Quantum Max Cut on a polyhedron of 4 triangles and 4 pentagons, with weights

On 10 qubits, hᵢⱼ = (1 − SWAPᵢⱼ)/2 projects on a singlet. Bound the top eigenvalue λ of Σ w hᵢⱼ over the 16 edges:
w = 2 on 1–2, 1–7, 1–8, 2–3, 3–9, 5–6, 8–9, 9–10
w = 1 on 2–4, 3–4, 4–5, 4–6, 5–10, 6–7, 7–8, 8–10

Bounds are rounded outwards (lower ones down, upper ones up). Percentages come from the printed bounds, and the share of λ that the matching achieves is rounded down.

Any state's score bounds λ from below. A maximum cut, {1,3,4,6,8,10} | {2,5,7,9}, misses 1–8, 3–4, 4–6, 8–10, and scores 19/2 as a product state. Singlets on the matching 1–8, 2–3, 5–6, 9–10 leave 1/4 on the other edges, and score 8 + 16/4 = 12.

From above, a star of d edges has Σh ≤ (d+1)/2, so the positive parts of 2⟨h⟩ − 1 form a fractional matching. Its dual, yᵢ + yⱼ ≥ w with y = 3/2 on {1,9}, 1 on {2,3,5,6} and 1/2 on {7,8,10} (0 elsewhere), gives λ ≤ (24 + 8.5)/2 = 16.25.

Squares of Hermitian operators are nonnegative, and expand by h² = h and {hᵢⱼ, hᵢₖ} = (hᵢⱼ + hᵢₖ − hⱼₖ)/2. Images are under (1 9)(2 3)(5 6)(7 10).
  (2 − (h₁,₂ + h₁,₇ + h₁,₈))² = 4 − 2(h₁,₂ + h₁,₇ + h₁,₈) − 0.5(h₂,₇ + h₂,₈ + h₇,₈), weight 30, 2 images
  (5 − 3(h₁,₂ + h₂,₃) − h₂,₄)² = 25 − 15(h₁,₂ + h₂,₃) − 6h₂,₄ − 4.5h₁,₃ − 1.5(h₁,₄ + h₃,₄), weight 2, 2 images
  (2 − (h₄,₅ + h₅,₆ + h₅,₁₀))² = 4 − 2(h₄,₅ + h₅,₆ + h₅,₁₀) − 0.5(h₄,₆ + h₄,₁₀ + h₆,₁₀), weight 2, 2 images
  (5 − 2h₄,₅ − 3(h₅,₆ + h₅,₁₀))² = 25 − 10h₄,₅ − 13.5(h₅,₆ + h₅,₁₀) − 3(h₄,₆ + h₄,₁₀) − 4.5h₆,₁₀, weight 3, 2 images
  (3 − 2(h₁,₇ + h₁,₈ + h₇,₈))² = 9 − 6(h₁,₇ + h₁,₈ + h₇,₈), weight 5, 2 images
  (3 − 2(h₂,₃ + h₂,₄ + h₃,₄))² = 9 − 6(h₂,₃ + h₂,₄ + h₃,₄), weight 5
The weighted sum is ≥ 0, with constant 2×30×4 + 2×2×25 + 2×2×4 + 2×3×25 + 2×5×9 + 5×9 = 641. Dropping non-edges, each coefficient of −h should reach 45w:
  1–2, 3–9: 30×2 + 2×15 = 90
  1–7, 9–10: 30×2 + 5×6 = 90
  1–8, 8–9: 30×2 + 5×6 = 90
  2–3: 2×2×15 + 5×6 = 90
  2–4, 3–4: 2×6 + 2×1.5 + 5×6 = 45
  4–5, 4–6: 2×2 + 2×0.5 + 3×10 + 3×3 = 44, short by 1 each
  5–6: 2×2×2 + 2×3×13.5 = 89, short by 1
  5–10, 6–7: 2×2 + 3×13.5 = 44.5, short by 0.5 each
  7–8, 8–10: 30×0.5 + 5×6 = 45
Since h ≤ 1, λ ≤ (641 + 4)/45 < 14.3334.

Diagonalization certifies 13.17132 ≤ λ ≤ 13.17133. Measured from the lower end, the stars are 23% off and these squares 8.8%. At level k of a hierarchy, a semidefinite program finds the best sum of squares of degree-k polynomials in Paulis or swaps:
  Pauli level 1 (25 moments): λ ≤ 17.8928, 36% off
  swap level 1 (351 moments, 0.1 s): λ ≤ 13.6147, 3.4% off
  Pauli level 2 (351 moments, 0.2 s): λ ≤ 13.3183, 1.1% off
  swap level 1 plus products of two edges (1338 moments, 2 s): λ ≤ 13.17133, <0.001% off

Uncertified ⟨h⟩ at swap level 1 (in brackets, the top eigenstate), for one edge of each symmetry class: 0.67 (0.66) on 1–2, 0.62 (0.67) on 1–7, 0.56 (0.50) on 1–8, 0.65 (0.60) on 2–3, 0.41 (0.40) on 2–4, 0.39 (0.30) on 4–5, 0.66 (0.82) on 5–6, 0.72 (0.57) on 5–10, 0.27 (0.23) on 7–8. The relaxation puts 12.068 on the 36 pairs within {1,2,3,5…10}, where a total spin ≥ 1/2 allows (9 − 1)(9 + 3)/8 = 12. That constraint alone gives 13.6109, closing 1% of the gap.

Total spin 5 scores 0. For each lower total spin S, the top eigenvalue, and its bound from swap level 1 with ⟨hS²⟩ = S(S+1)⟨h⟩ imposed:
  S = 4, irrep [9,1], dimension 10 − 1 = 9: 4.631; bound 4.704
  S = 3, irrep [8,2], dimension 45 − 10 = 35: 8.546; bound 8.829
  S = 2, irrep [7,3], dimension 120 − 45 = 75: 11.539; bound 11.812
  S = 1, irrep [6,4], dimension 210 − 120 = 90: 12.947; bound 13.363
  S = 0, irrep [5,5], dimension 252 − 210 = 42: 13.171; bound 13.590
Only S = 0 and 1 have bounds reaching λ.

By the printed squares alone, the matching achieves 12/14.3334 ≥ 83.7% of λ.